One electron on the bare nuclei of C₄H₉NO (SMILES CCCC(N)=O)

The 15 nuclei of C₄H₉NO are fixed by this idealized Z-matrix, in bohr and degrees:
C1
C2 C1 2.85
C3 C2 2.9 C1 112
C4 C3 2.85 C2 112 C1 180
N5 C4 2.6 C3 114 C2 180
O6 C4 2.3 C3 125 C2 0
H7 C1 2.05 C2 110 C3 180
H8 C1 2.05 C2 111 C3 −60
H9 C1 2.05 C2 111 C3 60
H10 C2 2.05 C1 109 H7 −60
H11 C2 2.05 C1 109 H7 60
H12 C3 2.05 C2 110 C1 −60
H13 C3 2.05 C2 110 C1 60
H14 N5 1.9 C4 117 C3 −175
H15 N5 1.9 C4 123 C3 −10
One nonrelativistic electron in ℝ³ has H = −½Δ − Σ Zᵢ/rᵢ in atomic units. We enclose the deepest levels of this ion, C₄H₉NO⁴⁷⁺.

Bounds are rounded outwards (lower ones down, upper ones up). Percentages come from the printed numbers.

Near a nucleus Z, the other 14 attract by Φ + U₁ + U₂ + …, where the multipole Uₗ has the angular mean square (Mₗrˡ)²/(2l+1), so M₁ is the field. Its 1s level should be near e = −Z²/2 − Φ. Distances are shown rounded, but all sums use them unrounded.
C1: Φ = 6/2.85 + 6/4.77 + 6/7.30 + 7/9.34 + 8/8.15 + 3×1/2.05 + 2×1/4.02 + 2×1/5.23 + 1/11.0 + 1/9.54 ≈ 8.457, so e ≈ −26.457. The fields, 0.74 from C2, 0.26 from C3, 0.24 from H7, 0.24 from H8 and 10 more, combine to M₁ = 1.20; M₂ = 0.242 and M₃ = 0.201.
C2: Φ = 6/2.85 + 6/2.9 + 6/4.77 + 7/7.11 + 8/5.32 + 1/4.04 + 2×1/4.06 + 2×1/2.05 + 2×1/4.08 + 1/8.61 + 1/7.75 ≈ 10.372, so e ≈ −28.372. The fields, 0.74 from C1, 0.71 from C3, 0.28 from O6, 0.26 from C4 and 10 more, combine to M₁ = 0.870; M₂ = 0.303 and M₃ = 0.216.
C3: Φ = 6/4.77 + 6/2.9 + 6/2.85 + 7/4.57 + 8/4.58 + 1/6.54 + 2×1/5.25 + 2×1/4.05 + 2×1/2.05 + 1/6.31 + 1/4.91 ≈ 11.078, so e ≈ −29.078. The fields, 0.74 from C4, 0.71 from C2, 0.38 from O6, 0.33 from N5 and 10 more, combine to M₁ = 0.963; M₂ = 0.332 and M₃ = 0.227.
C4: Φ = 6/7.30 + 6/4.77 + 6/2.85 + 7/2.6 + 8/2.3 + 1/8.80 + 2×1/7.89 + 2×1/5.19 + 2×1/3.99 + 1/3.85 + 1/3.97 ≈ 12.122, so e ≈ −30.122. The fields, 1.5 from O6, 1.0 from N5, 0.74 from C3, 0.26 from C2 and 10 more, combine to M₁ = 0.419; M₂ = 0.771 and M₃ = 0.432.
N5: Φ = 6/9.34 + 6/7.11 + 6/4.57 + 6/2.6 + 8/4.27 + 1/11.0 + 2×1/9.65 + 2×1/7.61 + 2×1/5.02 + 2×1/1.9 ≈ 8.992, so e ≈ −33.492. The fields, 0.89 from C4, 0.44 from O6, 0.29 from C3, 0.28 from H14 and 10 more, combine to M₁ = 1.52; M₂ = 0.490 and M₃ = 0.231.
O6: Φ = 6/8.15 + 6/5.32 + 6/4.58 + 6/2.3 + 7/4.27 + 1/9.22 + 2×1/8.996 + 2×1/5.20 + 2×1/5.85 + 1/4.66 + 1/5.99 ≈ 8.865, so e ≈ −40.865. The fields, 1.1 from C4, 0.38 from N5, 0.29 from C3, 0.21 from C2 and 10 more, combine to M₁ = 2.01; M₂ = 0.585 and M₃ = 0.221.

Cutting space into disjoint balls and their exterior, with Neumann conditions, lowers every level. For a nucleus alone in a ball of radius d, the slopes of hydrogen's regular s and p solutions at Zd give floors, in units of Z²: O (d = 0.9) has its first two levels above −0.501×64 and −0.167×64; N (d = 0.8) has its first two levels above −0.503×49 and −0.181×49; C (d = 0.8) has its first two levels above −0.509×36 and −0.193×36; H (d = 0.6) has no level under −2.557. In C4's ball the others attract by at most Σ Z/(distance − 0.8) ≈ 6/6.50 + 6/3.97 + 6/2.05 + 7/1.8 + 8/1.5 + 1/7.996 + 2×1/7.09 + 2×1/4.39 + 2×1/3.19 + 1/3.05 + 1/3.17, which rounds up to 16.8. The exterior's potential is harmonic, so it is lowest on some ball's surface. For each ball, here are that attraction, the floors under its first two levels, and the floor under the potential on its surface.
ball | others | first | second | surface
C1 | 11.0 | −29.4 | −18.0 | −18.5
C2 | 13.6 | −32.0 | −20.6 | −21.1
C3 | 14.6 | −33.0 | −21.6 | −22.1
C4 | 16.8 | −35.2 | −23.8 | −24.3
N5 | 11.8 | −36.5 | −20.7 | −20.6
O6 | 11.9 | −44.0 | −22.6 | −20.8
H12 (the worst H) | 13.9 | −16.5 | – | −15.6
So at most 6 levels lie under ρ = −24.3, set by C4's surface, and the ground energy is at least −44, against −1152 for the united atom.

With that count, Temple's lower bound lies about σ²/(−24.3 − e) under the energy of a trial function with variance σ². A plain 1s has σ² ≈ M₁²/Z² + 9M₂²/2Z⁴ + 45M₃²/Z⁶. The factor 1 + Σ Uₗ(1/(lZ²) + r/((l+1)Z)), over l ≤ L, cancels those multipoles and gains about 9M₁²/4Z⁴ + 15M₂²/2Z⁶ + 525M₃²/8Z⁸.
C1: σ² ≈ 1.20²/36 + 0.242²/288 + 0.201²/1037 ≈ 0.040, and with every remainder bounded it is at most 0.041, costing 0.041/2.16 = 0.019. Polarizing gains 0.0025 + 9.4×10⁻⁶ + 1.6×10⁻⁶, and leaves σ² ≤ 0.00048, 0.00013, 7.2×10⁻⁵ for L = 1, 2, 3.
C2: σ² ≈ 0.870²/36 + 0.303²/288 + 0.216²/1037 ≈ 0.021, and with every remainder bounded it is at most 0.022, costing 0.022/4.07 = 0.0054. Polarizing gains 0.0013 + 1.5×10⁻⁵ + 1.8×10⁻⁶, and leaves σ² ≤ 0.00044, 8.3×10⁻⁵, 2.6×10⁻⁵ for L = 1, 2, 3.
C3: σ² ≈ 0.963²/36 + 0.332²/288 + 0.227²/1037 ≈ 0.026, and with every remainder bounded it is at most 0.027, costing 0.027/4.78 = 0.0056. Polarizing gains 0.0016 + 1.8×10⁻⁵ + 2.0×10⁻⁶, and leaves σ² ≤ 0.00051, 9.9×10⁻⁵, 3.3×10⁻⁵ for L = 1, 2, 3.
C4: σ² ≈ 0.419²/36 + 0.771²/288 + 0.432²/1037 ≈ 0.0071, and with every remainder bounded it is at most 0.0074, costing 0.0074/5.82 = 0.0013. Polarizing gains 0.00030 + 9.6×10⁻⁵ + 7.3×10⁻⁶, and leaves σ² ≤ 0.0025, 0.00026, 3.2×10⁻⁵ for L = 1, 2, 3.
N5: σ² ≈ 1.52²/49 + 0.490²/534 + 0.231²/2614 ≈ 0.048, and with every remainder bounded it is at most 0.048, costing 0.048/9.19 = 0.0052. Polarizing gains 0.0022 + 1.5×10⁻⁵ + 6.1×10⁻⁷, and leaves σ² ≤ 0.00068, 7.2×10⁻⁵, 4.5×10⁻⁵ for L = 1, 2, 3.
O6: σ² ≈ 2.01²/64 + 0.585²/910 + 0.221²/5825 ≈ 0.064, and with every remainder bounded it is at most 0.064, costing 0.064/16.6 = 0.0039. Polarizing gains 0.0022 + 9.8×10⁻⁶ + 1.9×10⁻⁷, and leaves σ² ≤ 0.00058, 5.3×10⁻⁵, 4.0×10⁻⁵ for L = 1, 2, 3.

Lehmann's method treats the 6 functions together: if (H−λ)(H−ρ) is negative on the span of m of them, m levels lie between λ and ρ. Terms between sites are bounded by Cauchy–Schwarz. This and Ritz's upper bounds take 0.9 s of interval arithmetic. The table has each level's enclosure without polarization, its widths before rounding as L grows, and the best enclosure.
level | near | L=0 | widths at L=1, 2, 3 | best | width/Φ
1 | O6 | [−40.8688, −40.8648] | 3×10⁻⁵, 3×10⁻⁶, 2×10⁻⁶ | [−40.867107, −40.867104] | 3×10⁻⁵%
2 | N5 | [−33.4973, −33.4920] | 7×10⁻⁵, 7×10⁻⁶, 4×10⁻⁶ | [−33.494209, −33.494203] | 7×10⁻⁵%
3 | C4 | [−30.1232, −30.1219] | 0.0004, 4×10⁻⁵, 7×10⁻⁶ | [−30.122334, −30.122326] | 7×10⁻⁵%
4 | C3 | [−29.0836, −29.0779] | 0.0001, 2×10⁻⁵, 7×10⁻⁶ | [−29.079632, −29.079624] | 7×10⁻⁵%
5 | C2 | [−28.3773, −28.3719] | 0.0001, 2×10⁻⁵, 6×10⁻⁶ | [−28.373241, −28.373234] | 7×10⁻⁵%
6 | C1 | [−26.476, −26.456] | 0.0002, 5×10⁻⁵, 3×10⁻⁵ | [−26.45938, −26.45934] | 0.0005%

The C levels spread over at least 3.66, from C4 up to C1. To more digits C1's e is in [−26.4568276, −26.4568275], so level 6 lies between 0.00251 and 0.00256 below it. The balls' −44 was 7.7% too low.